Delsarte–Yudin bounds for 31 axes on ℝP² with the frame potential (1 − r²)^(3/2)

N = 31 undirected axes in ℝ³ act as classical particles. Two at an angle θ have the distance r = sin θ. The energy E sums (1 − r²)^(3/2) over all 465 pairs, and E₀ is its minimum. Particles may coincide.

Bounds are rounded outwards (lower ones down, upper ones up). Gaps and the slack on the trial come from the printed bounds.

With t = cos²θ, a pair has f(t) = t^(3/2). The zonal polynomials of ℝP² are P₁ = (3t − 1)/2, P₂ = (35t² − 30t + 3)/8, P₃ = (231t³ − 315t² + 105t − 5)/16, P₄ = (6435t⁴ − 12012t³ + 6930t² − 1260t + 35)/128, P₅ = (46189t⁵ − 109395t⁴ + 90090t³ − 30030t² + 3465t − 63)/256, … By the addition theorem, each structure factor S_k = 1 + (2/31) Σ_pairs P_k(t) is a sum of squares. For h = Σ c_k P_k,
E = 480.5 c₀ − 15.5 h(1) + Σ_pairs (f − h) + 15.5 Σ_(k≥1) c_k S_k,
so E₀ ≥ 480.5 c₀ − 15.5 h(1) if h ≤ f and c₁, c₂, … ≥ 0. Numerically f = 0.250 + 0.625 P₁ + 0.141 P₂ − 0.0203 P₃ + 0.00664 P₄ − 0.00293 P₅ + 0.00153 P₆ + … The negative P₃ term rules out h = f.

Linear programs find h, and interval arithmetic proves h ≤ f. The dual optimum (uncertified) gives a particle w partners at each contact point t, and its first negative S_k shows the least degree worth trying next.
degree | t (w) with w ≥ 0.01 | f(t) | lower bound | next S_k ≤ −0.002 (k ≤ 30) | seconds
1 | 0.311 (30) | 0.173 | 80.6 | S₂ = −10 | 0.04
2 | 0.2 (25.8), 1 (4.2) | 0.089, 1 | 100.397 | – | 0.03

The best of 300 descents puts the particles on 6 sites, to within r = 0.02: 1 site holding 6 and 5 sites holding 5. Pairs of sites lie at t = 0.189 (×5), 0.193 (×5), 0.218 (×5). Its S_k start 0.011, 0.078, 14, 0.041, 4.2, 11. Its verified energy gives 100.397 ≤ E₀ ≤ 100.685. Random positions average 116.25, so the correlation energy (the amount that the upper bound saves) is 15.57. Relative to the correlation energy, the gap is 129% at degree 1 and 1.8% at 2.

A short certificate is exactly
h = 0.24119 + 0.6253 P₁ + 0.1335 P₂,
with h ≤ f proved on 11 subintervals. It has h(1) = 0.99999 against f(1) = 1, so E₀ ≥ 100.391. Its slack on the trial is 0.294. From unrounded values, the S_k supply 92.6% of that, including S₁ (37.2%) and S₂ (55.4%). The table shares out the rest, assigning the trial's pairs to the nearest local minimum of f − h.
t | P₁, P₂ | f | h | pairs | share of slack
0.2 | −0.2, −0.2 | 0.08944 | 0.08943 | 400 | 7.2%
1 | 1, 1 | 1.00000 | 0.99999 | 65 | 0.2%

The same h gives E₀ ≥ 0.120595N² − 0.499995N for every N.
N | lower | trial's sites × occupancy | upper
29 | 86.920 | 5×5 + 1×4 | 87.206
30 | 93.53565 | 6×5 | 93.54102
31 | 100.391 | 1×6 + 5×5 | 100.685
32 | 107.489 | 2×6 + 4×5 | 107.952
33 | 114.828 | 3×6 + 3×5 | 115.340

Must particles come close? If all pairs have r ≥ r₀, h ≤ f is only needed there, and degree 30 gives E ≥ 100.410 for r₀ = 0.02, E ≥ 100.479 for r₀ = 0.05 and E ≥ 100.871 for r₀ = 0.1. The last exceeds the upper bound, so every ground state has a pair with r < 0.1.